Bounds on the spin states of a tetrahedron of two-orbital ions with eight electrons

The cluster has eight orbitals and eight electrons, with model parameters in eV:
- ions A, B, C and D: orbitals a and b at ε = 0, with a raised by 0.3; U = 4, J = 0.8
Each atom has Σ εᵢnᵢ + U Σ nᵢ↑nᵢ↓, plus Kanamori's (U − 5J/2)nᵢnⱼ − 2J Sᵢ·Sⱼ + J(c†ᵢ↑c†ᵢ↓cⱼ↓cⱼ↑ + h.c.) for each pair of its orbitals. The hopping −t Σσ (c†ᵢσ cⱼσ + h.c.) has t = 0.6 for A(a)–B(a), B(a)–C(a), C(a)–D(a), A(a)–D(a), A(a)–C(a) and B(a)–D(a); t = 0.3 for A(b)–B(b), B(b)–C(b), C(b)–D(b), A(b)–D(b), A(b)–C(b) and B(b)–D(b).

E(S) is this finite model's lowest energy with total spin S, measured from 7.6 eV, the rounded minimum without hopping. Which spin is lowest, and how much of the Hilbert space does a proof need?

Bounds are rounded outwards (lower ones down, upper ones up, after a tiny safety margin that can shift even round values). Unless stated otherwise, differences and percentages come from the printed numbers.

Write n(s) for an atom with n electrons and spin s. The atomic multiplets used below are
- A, B, C and D: 1(1/2) at 0 and 0.3; 2(1) at 1.9; 2(0) at 3.446, 3.5 and 5.154; 3(1/2) at 8.3 and 8.6

Sort the states of spin S into classes by the multiplet on each atom, merging classes that differ by a symmetry of the bond pattern. If a state's parts have lengths xₖ, then ⟨H⟩ ≥ Σ fₖxₖ² − 2Σ τₖₗxₖxₗ, where fₖ is class k's atomic energy and τₖₗ, for l < k, is the norm of the hopping between two classes. So this comparison matrix's lowest eigenvalue bounds E(S) from below. H also conserves the parity of the electron count in each of {A(a), B(a), C(a), D(a)} and {A(b), B(b), C(b), D(b)}, so each parity sector can have its own matrix, and E(S) is at least the least of their bounds. Numerically a lowest state lies in (even, even) for S = 0 and 3. There the matrix has 60 classes for S = 0 and four classes for S = 3, of which the table lists the main ones. Hopping within a class lowers f by the amount shown.

class | A B C D | f | τ to earlier rows, S = 0 | τ to earlier rows, S = 3 | x² at the bound, S = 0 | true weight
1 | 2(1) 2(1) 2(1) 2(1) | 0 | – | – | 0.282 | 0.836
2 | 2(1) 2(1) 2(1) 2(0) | 1.6 | – | – | 0.129 | <10⁻⁵
3 | 2(1) 2(1) 2(0) 2(0) | 3.092 | – | no such state | 0.016 | 0.003
4 | 2(1) 2(1) 2(0) 2(0) | 3.2 | – | no such state | 0.031 | 0.004
5 | 2(1) 2(1) 2(0) 2(0) | 4.8 | – | no such state | 0.016 | 0.0004
6 | 3(1/2) 2(1) 2(1) 1(1/2) | 8.3 + 1.9 + 1.9 + 0.3 − 7.6 = 4.8 | 0.949 to 1, 0.735 to 2, 0.562 to 3, 0.300 to 4, 0.849 to 5, 0.735 within | 0.600 to 1, 0.600 to 2, 0.849 within | 0.078 | 0.035
7 | 3(1/2) 2(1) 2(1) 1(1/2) | 8.6 + 1.9 + 1.9 − 7.6 = 4.8 | 1.90 to 1, 1.47 to 2, 0.281 to 3, 0.600 to 4, 0.424 to 5, 1.47 within | 1.20 to 1, 1.20 to 2, 1.70 within | 0.215 | 0.114
8 | 3(1/2) 2(1) 2(0) 1(1/2) | 6.046 | 1.30 to 3, 0.639 to 5, 0.483 to 6, 0.242 to 7, 0.933 within | no such state | 0.016 | 0.0002
9 | 3(1/2) 2(1) 2(0) 1(1/2) | 8.3 + 1.9 + 3.5 + 0.3 − 7.6 = 6.4 | 0.735 to 2, 0.735 to 4, 0.561 to 6, 0.242 to 8, 0.520 within | no such state | 0.019 | 0.0001
10 | 3(1/2) 2(1) 2(0) 1(1/2) | 8.6 + 1.9 + 3.5 − 7.6 = 6.4 | 1.47 to 2, 1.47 to 4, 1.12 to 7, 0.121 to 8, 1.04 within | no such state | 0.060 | 0.002
11 | 3(1/2) 2(1) 2(0) 1(1/2) | 6.646 | 0.904 to 3, 0.923 to 5, 0.697 to 6, 0.349 to 7, 0.349 to 9, 0.174 to 10, 0.654 within | no such state | 0.017 | 0.0007
12 | 3(1/2) 2(1) 2(0) 1(1/2) | 7.754 | 0.923 to 5, 0.697 to 6, 0.349 to 7, 0.372 to 8, 0.349 to 9, 0.174 to 10, 0.654 within | no such state | 0.012 | 0.0004
13 | 3(1/2) 3(1/2) 1(1/2) 1(1/2) | 8.6 + 8.3 + 0.3 − 7.6 = 9.6 | 1.04 to 6, 0.520 to 7, 0.513 to 8, 0.849 to 9, 0.424 to 10, 0.740 to 11, 0.740 to 12 | no such state | 0.019 | 0.001
14 | 3(1/2) 3(1/2) 1(1/2) 1(1/2) | 8.6 + 8.6 − 7.6 = 9.6 | 1.91 to 7, 1.34 to 10 | no such state | 0.015 | 0.001
the rest | … | … | … | … | 0.075 | 0.002

With their entries unrounded, the whole matrices' lowest eigenvalues are at least −2.155 and −0.596. Next, keep all states below a cut in f. Alone they give an upper bound. Keeping their coupling to the rest, whose own block is replaced by floors from its comparison matrix, gives a lower bound. For S = 0 the cuts keep 3, 11, 159, 1089 and 1590 of 1764 states. The last row is a verified diagonalization, and the others took 66 s in all.

method | E(0) | E(1) | E(2) | E(3)
classes by charge alone | ≥ −1.903 | ≥ −1.688 | ≥ −1.346 | ≥ −0.748
classes by multiplet | ≥ −2.155 | ≥ −2.238 | ≥ −1.577 | ≥ −0.596
classes by multiplet and parity | ≥ −2.155 | ≥ −2.238 | ≥ −1.577 | ≥ −0.596
cut at 1 eV | [−2.155, 0.001] | [−2.238, 0.001] | [−1.577, 0.001] | [−0.596, 0.001]
cut at 3 eV | [−2.155, 0.001] | [−2.238, 0.001] | [−1.577, 0.001] | [−0.536, 0.001]
cut at 6 eV | [−1.202, −0.827] | [−1.117, −0.759] | [−0.723, −0.642] | [−0.415, −0.414]
cut at 10 eV | [−0.900, −0.878] | [−0.822, −0.804] | [−0.682, −0.665] | [−0.415, −0.414]
cut at 16 eV | [−0.895, −0.894] | [−0.818, −0.816] | [−0.680, −0.679] | [−0.415, −0.414]
all states | [−0.8942, −0.8941] | [−0.8171, −0.8170] | [−0.6798, −0.6797] | [−0.4145, −0.4144]

For S = 0 the multiplet bound in the sector shown misses the last row's upper end by 1.2609 eV, or 141% of |E(0)|, which measures the gain from hopping. Making the true state's couplings between classes all negative accounts for 3% of the unrounded slack; that part is interference around loops of classes. Finer classes needn't help: for S = 0, 1 and 2, splitting the charge classes by multiplet lowers the bound. The ground state is a singlet, as the same diagonalization puts the spins not shown at or above −0.01 eV, and the triplet is 77.0 to 77.2 meV higher. Given its upper bound, the rows down to the cut at 10 eV already exclude the other spins shown. Comparing the bounds by multiplet and parity with each other would wrongly favour S = 1.

With every hopping scaled, the bound by multiplet and parity and a numerical eigenvector give these brackets.

factor | E(0) | E(1) | E(2) | E(3) | width/|E(0)|
0.25 | [−0.0650, −0.0584] | [−0.0585, −0.0526] | [−0.0458, −0.0411] | [−0.0258, −0.0236] | 11%
0.5 | [−0.316, −0.231] | [−0.287, −0.209] | [−0.224, −0.166] | [−0.116, −0.096] | 37%
1.5 | [−5.635, −1.894] | [−6.012, −1.755] | [−4.211, −1.533] | [−1.517, −1.005] | 198%
2 | [−9.645, −3.123] | [−10.190, −2.937] | [−7.224, −2.653] | [−2.692, −1.841] | 209%